Cutting a hexagonal prism into fragments: lower bounds in the attractive Hubbard model

The 12 sites have one orbital each, and the 18 bonds are 1–2–3–4–5–6, 7–8–9–10–11–12, 1–6, 1–7, 2–8, 3–9, 4–10, 5–11, 6–12 and 7–12. The Hamiltonian is H = −Σ tᵢⱼhᵢⱼ + U Σ nᵢ↑nᵢ↓, where hᵢⱼ = Σσ (c†ᵢσ cⱼσ + h.c.) hops along a bond. The hopping tᵢⱼ is 0.5 on 1–7, 2–8, 3–9, 4–10, 5–11 and 6–12, and 1 on the other bonds, with U = −2.

We bound E₀, the lowest energy of this finite lattice model with 10 electrons, using interacting pieces of at most six sites.

Bounds are rounded outwards (lower ones down, upper ones up, after a tiny safety margin that can shift even round values). Gaps and percentages come from the printed numbers.

From above, the best determinant found gives −19.316 and a Lanczos vector of spin 0 over 627,264 determinants gives E₀ ≤ −20.184, with a hopping energy of −14.2. For a lower bound, put xᵢ = nᵢ − 1 and qᵢ = xᵢ²/2. Since Σxᵢ = −2, the on-site terms equal −2Σqᵢ + 2, and any multiple μ(Σxᵢ + 2) can be subtracted. If H is cut into pieces, E₀ is at least the sum of their lowest eigenvalues, each taken over all electron numbers N and spins S (Anderson's bound).

Start with the stars (a site and its neighbours). Each term is shared equally among those of the 12 pieces that contain it. Here μ = 0, which leaves a constant of 2. Like pieces share a row.

piece | how many | N, S | energy ≥
−(1/2)(h₁₂ + h₂₃) − (1/4)h₂₈ − (1/2)(q₁ + q₂ + q₃ + q₈) | 12 | tie, 2 to 6 electrons | −2.2053

So E₀ ≥ 2 − 12×2.2053 = −24.4636. The pieces' ground states disagree: ⟨q₁⟩ is 0.285 in {1, 2, 6, 7} but 0.463 in {1, 7, 8, 12} (the symmetry-averaged trial state has 0.335). Moving a little of a term to the piece where it contributes the higher energy raises the sum.

The next table tunes the shares, then adds a free-electron piece that spans the whole graph (its minimum is −Σ|one-electron levels|), and then lets overlapping pieces trade terms Sᵢ·Sⱼ, xᵢxⱼ and longer hops that cancel in the sum. Each entry has its own tuned μ.

pieces | how many | sites in each | equal | tuned | free piece | trades | gap/hopping energy | seconds
bonds | 18 | 2 | −32.50 | −30.50 | −23.58 | −23.58 | 24% | 0.2
stars | 12 | 4 | −24.47 | −22.84 | −22.11 | −21.54 | 9.5% | 0.2
connected triples | 36 | 3 | −27.64 | −25.87 | −22.26 | −21.85 | 12% | 0.3
squares | 6 | 4 | −26.21 | −26.21 | −23.27 | −23.26 | 22% | 0.2
connected sets of four | 66 | 4 | −25.93 | −22.84 | −21.77 | −21.44 | 8.8% | 2.2
fused squares (joined in pairs where they share a bond) | 6 | 6 | −23.22 | −22.48 | −21.94 | −21.23 | 7.4% | 3.1
bonds with all their neighbours | 18 | 6 | −23.50 | −21.89 | −21.57 | −21.01 | 5.8% | 15

For the bonds with all their neighbours, the three steps remove 49%, 10% and 17% of the equal shares' gap. The connected triples end above the squares, although the latter have up to four sites.

Here is a whole certificate on the fused squares, with the shares from the column “trades” rounded. Here μ = −0.45, which leaves a constant of 2.9. Copies are images under the symmetries of H. A piece's slack is its mean in the symmetry-averaged trial state less its bound.

piece | copies | N, S | energy ≥ | slack
−0.45(h₁₂ + h₂₃ + h₇₈ + h₈₉) + 0.11(h₁₃ + h₇₉) − 0.09(h₁₇ + h₁₉ + h₃₇ + h₃₉) − 0.04(h₁₈ + h₂₇ + h₂₉ + h₃₈) − 0.32h₂₈ − 2(q₂ + q₈) + 0.11(x₁ + x₃ + x₇ + x₉) + 0.23(x₂ + x₈) − 0.01(S₁·S₇ + S₃·S₉) + 0.02S₂·S₈ | 6 | 6, 1 | −3.752 | 0.160
−0.1(h₁₂ + h₁₆ + h₂₃ + h₃₄ + h₄₅ + h₅₆ + h₇₈ + h₇,₁₂ + h₈₉ + h₉,₁₀ + h₁₀,₁₁ + h₁₁,₁₂) − 0.11(h₁₃ + h₁₅ + h₂₄ + h₂₆ + h₃₅ + h₄₆ + h₇₉ + h₇,₁₁ + h₈,₁₀ + h₈,₁₂ + h₉,₁₁ + h₁₀,₁₂) + 0.08(h₁₈ + h₁,₁₂ + h₂₇ + h₂₉ + h₃₈ + h₃,₁₀ + h₄₉ + h₄,₁₁ + h₅,₁₀ + h₅,₁₂ + h₆₇ + h₆,₁₁) + 0.09(h₁₉ + h₁,₁₁ + h₂,₁₀ + h₂,₁₂ + h₃₇ + h₃,₁₁ + h₄₈ + h₄,₁₂ + h₅₇ + h₅₉ + h₆₈ + h₆,₁₀) | 1 | free | −1.761 | 0.228

So E₀ ≥ 2.9 − 6×3.752 − 1.761 = −21.373. The slacks of all copies add up to 1.188, which is this certificate's gap up to rounding, and 81% of that lies in the piece on {1, 2, 3, 7, 8, 9} and its images. The best entry in the table of all the cuts gives −21.01 ≤ E₀ ≤ −20.184.